Cutting a C₂₀H₁₆ cation with three hexagons into fragments: lower bounds in the Hubbard model

The neutral parent is C₂₀H₁₆, with the SMILES C=CC(=Cc1ccccc1)c1cccc2ccccc12. Its 20 carbons, numbered in that order, have one π orbital each, and the 22 bonds are 1–2–…–10, 11–12–…–20, 3–11, 5–10, 11–20 and 15–20. The Hamiltonian is H = −t Σ hᵢⱼ + U Σ nᵢ↑nᵢ↓, where hᵢⱼ = Σσ (c†ᵢσ cⱼσ + h.c.) hops along a bond. Here t = 1 and U = 4, so energies are in units of t.

We bound E₀, the lowest energy of this finite lattice model with 19 π electrons, using interacting pieces of at most six atoms.

Bounds are rounded outwards (lower ones down, upper ones up), unless marked “about”. Gaps and percentages come from the printed numbers.

From above, the best determinant found gives −11.078 and a matrix-product state of bond dimension 300 gives E₀ ≤ −13.829, with a hopping energy of −21.8. For a lower bound, put xᵢ = nᵢ − 1 and qᵢ = xᵢ²/2. Since Σxᵢ = −1, the on-site terms equal 4Σqᵢ − 2, and any multiple μ(Σxᵢ + 1) can be subtracted. If H is cut into pieces, E₀ is at least the sum of their lowest eigenvalues, each taken over all electron numbers N and spins S (Anderson's bound).

Start with the bonds. Each term is shared equally among those of the 22 pieces that contain it. Here μ = −2.4, which leaves a constant of 0.4. Like pieces share a row.

piece | how many | N, S | energy ≥
−h₁₂ + 4q₁ + 2q₂ + 2.4x₁ + 1.2x₂ | 1 | 1, 1/2 | −1.305
−h₂₃ + 2q₂ + (4/3)q₃ + 1.2x₂ + 0.8x₃ | 9 | 2, 0 | −1.350
−h₃,₁₁ + (4/3)(q₃ + q₁₁) + 0.8(x₃ + x₁₁) | 3 | 2, 0 | −1.442
−h₆₇ + 2(q₆ + q₇) + 1.2(x₆ + x₇) | 9 | 2, 0 | −1.237

So E₀ ≥ 0.4 − 1.305 − 9×1.350 − 3×1.442 − 9×1.237 = −28.514. The pieces' ground states disagree: ⟨q₂⟩ is 0.158 in {2, 3} but 0.225 in {1, 2} (the symmetry-averaged trial state has 0.111). Moving a little of a term to the piece where it contributes the higher energy raises the sum.

The next table tunes the shares, then adds a free-electron piece that spans the whole graph (its minimum is −Σ|one-electron levels|), and then lets overlapping pieces trade terms Sᵢ·Sⱼ, xᵢxⱼ and longer hops that cancel in the sum. Each entry has its own tuned μ. A piece that lies inside a larger one is dropped. A linking piece is a bond that those rings miss, with its neighbours if that makes at most six.

pieces | how many | atoms in each | equal | tuned | free piece | trades | gap/hopping energy | seconds
bonds | 22 | 2 | −28.50 | −28.25 | −22.40 | −22.40 | 39% | 3.8
stars (an atom and its neighbours) | 19 | 3–4 | −18.23 | −16.80 | −16.80 | −16.67 | 13% | 6.9
connected triples | 29 | 3 | −19.75 | −18.54 | −18.16 | −17.87 | 19% | 10
hexagons with linking pieces | 7 | 5–6 | −16.61 | −15.52 | −15.51 | −15.27 | 6.6% | 32
connected sets of four | 44 | 4 | −19.57 | −16.27 | −16.27 | −15.88 | 9.4% | 61
bonds with all their neighbours | 21 | 4–6 | −18.01 | −15.90 | −15.90 | −15.49 | 7.6% | 61

For the hexagons with linking pieces, the three steps remove 39%, 0.4% and 9% of the equal shares' gap. Without the free piece, the tuned bonds do worse than simply dropping U, which gives about −26.67.

Here is a whole certificate on the hexagons with linking pieces, with the shares from the column “tuned” rounded. Here μ = −1.1, which leaves a constant of −0.9. One piece is left with no terms. A piece's slack is its mean in the trial state less its bound.

piece | copies | N, S | energy ≥ | slack
−h₁₂ − 0.8h₂₃ − 0.4h₃₄ − 0.3h₃,₁₁ + 4q₁ + 3.8q₂ + 2.1q₃ + 0.6q₄ + 0.3q₁₁ + 1.1(x₁ + x₂) + 0.5x₃ + 0.2x₄ | 1 | 5, 1/2 | −1.671 | 0.140
−0.2(h₂₃ + h₃₄) − 0.7(h₃,₁₁ + h₁₁,₂₀) − 0.5h₁₁,₁₂ + 0.2(q₂ + q₁₂) + 1.5q₃ + 0.4q₄ + 2.8q₁₁ + 0.7q₂₀ + 0.4x₃ + 0.1(x₄ + x₁₂ + x₂₀) + 0.5x₁₁ | 1 | 5, 1/2 | −1.645 | 0.370
−0.4h₃₄ − h₄₅ − 0.5(h₅₆ + h₅,₁₀) + 0.4q₃ + 3q₄ + 2.9q₅ + 0.5(q₆ + q₁₀) + 0.2x₃ + 0.8x₄ + 0.6x₅ + 0.1(x₆ + x₁₀) | 1 | 5, 1/2 | −1.668 | 0.291
−0.5(h₅₆ + h₅,₁₀) − (h₆₇ + h₇₈ + h₈₉ + h₉,₁₀) + 1.1q₅ + 3.5(q₆ + q₁₀) + 4(q₇ + q₈ + q₉) + 0.5x₅ + x₆ + x₁₀ + 1.1(x₇ + x₈ + x₉) | 1 | 5, 1/2 | −3.127 | 0.127
−0.5h₁₁,₁₂ − 0.3h₁₁,₂₀ − (h₁₂,₁₃ + h₁₃,₁₄ + h₁₄,₁₅) − 0.4h₁₅,₂₀ + 0.9q₁₁ + 3.8q₁₂ + 4(q₁₃ + q₁₄) + 2.1q₁₅ + 1.3q₂₀ + 0.6x₁₁ + x₁₂ + 1.1(x₁₃ + x₁₄) + 0.4x₁₅ + 0.3x₂₀ | 1 | 5, 1/2 | −2.826 | 0.478
−(h₁₅,₁₆ + h₁₆,₁₇ + h₁₇,₁₈ + h₁₈,₁₉ + h₁₉,₂₀) − 0.6h₁₅,₂₀ + 1.9q₁₅ + 4(q₁₆ + q₁₇ + q₁₈ + q₁₉) + 2q₂₀ + 0.7(x₁₅ + x₂₀) + 1.1(x₁₆ + x₁₇ + x₁₈ + x₁₉) | 1 | 6, 0 | −3.805 | 0.408

So E₀ ≥ −0.9 − 1.671 − 1.645 − 1.668 − 3.127 − 2.826 − 3.805 = −15.642. The slacks add up to 1.814, which is this certificate's gap up to rounding, and 26% of that lies in the piece on {11, 12, 13, 14, 15, 20}. The best entry in the table of all the cuts gives −15.27 ≤ E₀ ≤ −13.829.